Jaynes–Cummings–Hubbard model on the simple cubic lattice at filling 1

Each site of the infinite simple cubic lattice holds any number of photons a, and one two-level atom with lowering operator σ, so that n = a†a + σ†σ counts excitations. A site has 6 neighbours.
H = −Σ_⟨ij⟩ K_ij + Σ u_i, with K_ij = a_i†a_j + h.c. and u = −60σ†σ − 60(a†σ + σ†a).
Bound e, the lowest energy per site at mean density ⟨n⟩ = 1.

Bounds and percentage ranges are rounded outwards (lower ends down, upper ends up), and the tail's coefficients down. Gaps and other percentages come from the printed numbers.

Anderson's bound writes H as a sum of overlapping cluster Hamiltonians h, each at least its lowest level. A chemical potential handles the density: replacing u by v = u + 31n shifts e by 31. Each h conserves N = Σ n, so small N can be diagonalized (levels at or near the minimum are rounded down, to certified floors). For the tail of large N, h is bounded by a sum of one-site floors, since ±K_ij ≤ n_i + n_j, and a tangent to the lower polariton, −30 − √(900 + 3600n), gives u ≥ −3125/38 − (360/19)n.
A bond has h = −K₁₂ + (1/6)(v₁ + v₂). On |σ, σ⟩, |a, σ⟩, |a, a⟩, |aσ, 0⟩, |a², 0⟩ (symmetrized) it is [−29/3, −10√2, 0, 0, 0; −10√2, 1/3, −10√2, −1, 0; 0, −10√2, 31/3, 0, −2; 0, −1, 0, 1/3, −10√2; 0, 0, −2, −10√2, 31/3]. For N = 0…5 the lowest levels are 0, −11.2992, −22.08402, −21.9944, −21.4283, −20.4856. For whole n the floor is (115/114)n − 13.707 ≥ n − 13.707 on each end, so h ≥ N − 27.414, which is at least −21.414 from N = 6 on. So e ≥ −31 + 3 × (−22.08402) ≥ −97.2521.

For the star of bonds around a site, let h be 0.77u + 46.5n at the centre, plus the mean of 0.23u + 21.8n − 3K over its 6 neighbours. For N = 0…10 the lowest levels are 0, −28.2662, −28.3768, −28.48, −28.5758, −28.6641, −28.7448, −28.81789, −26.1691, −23.5011, −20.8127, and none is below −18.1018 from there to N = 22. For whole n the floor is 28.91n − 63.323 ≥ 2.4n − 63.323 on the centre and (686/285)n − 3.1525 ≥ 2.4n − 3.1525 on each of 6 tips, so h ≥ 2.4N − 82.238, which is at least −27.038 from N = 23 on. The stars add up to H with u replaced by u + 68.3n, so e ≥ −68.3 − 28.81789 ≥ −97.1179.

Trial states bound e from above. The best Gutzwiller product of one-site states that was found has n = 1. On-site energy −97.082 and hopping 0 give e ≤ −97.0820. Products of clusters of 2 sites, holding 1/6 of the bonds, give −97.0867. Those of 4 sites, holding 1/3 of the bonds, give −97.0914. A pair gas starts from n = 1 everywhere, each site in its lowest state, with energy −97.08204. Exciting a bond to the normalized first-order correction to its two sites costs Δ = 74.33, with matrix element τ = 0.8378. Let ψ be the square root of a distribution that excites disjoint bonds with weight y² each, y = 0.011. As ψ ≥ 0 and no off-diagonal element of H is positive, other hops can be dropped, and a bond that is excited with probability w adds at most w(Δ − 2τ/y). The monomer–dimer recursion gives w ≥ 0.0001208. With 3 bonds per site that adds at most −0.02826, so e ≤ −97.1103.

In the table, a cluster's bonds first have equal weights within a class, each with its share of its ends. Then each u, n and bond gets its own weight. The chemical potential is optimized for every entry. Sectors up to the listed N are certified one by one, on symmetric states, which hold the lowest level by Perron–Frobenius. An asterisk means that the tail's floor is reached, so a higher N could do better. Gaps from the reweighted bounds to −97.1103 are relative to T = 0.0552, the size of the retained hopping energy in the pair gas.
clusters | sites | N ≤ | states in the largest sector | e ≥ (equal) | e ≥ (reweighted) | gap | seconds
bonds | 2 | 18 | 37 | −97.2521 | −97.2521 | 257% | 0.07
pairs of adjacent bonds | 3 | 10 | 211 | −97.2018 | −97.1763* | 120% | 0.5
4-rings | 4 | 12 | 666 | −97.1678 | −97.1678 | 104% | 0.4
stars | 7 | 21 | 56246 | −97.1326 | −97.1178* | 14% | 42

For the stars, leaving the weights of n or of u unoptimized gives −97.1247 or −97.1313. With all weights free, also making equivalent sites agree on every P(n) up to n = 4 gives −97.1138. Thus −97.1138 ≤ e ≤ −97.1103, and the Gutzwiller bound is too high by 51% to 58% of T.

With the hopping scaled by s, using reweighted 4-rings:
s | e ≥ | Gutzwiller e ≤
1/4 | −97.0874 | −97.0820
1/2 | −97.1034 | −97.0820
3/4 | −97.1301 | −97.0820
5/4 | −97.2167 | −97.0819
3/2 | −97.2771 | −97.0820
2 | −97.4340 | −97.0820
As e is concave in s, the true hopping energy at s = 1 is at least (−97.434 + 97.1103)/1 = −0.3237 and at most (−97.1103 + 97.0874)/0.75 < −0.0305.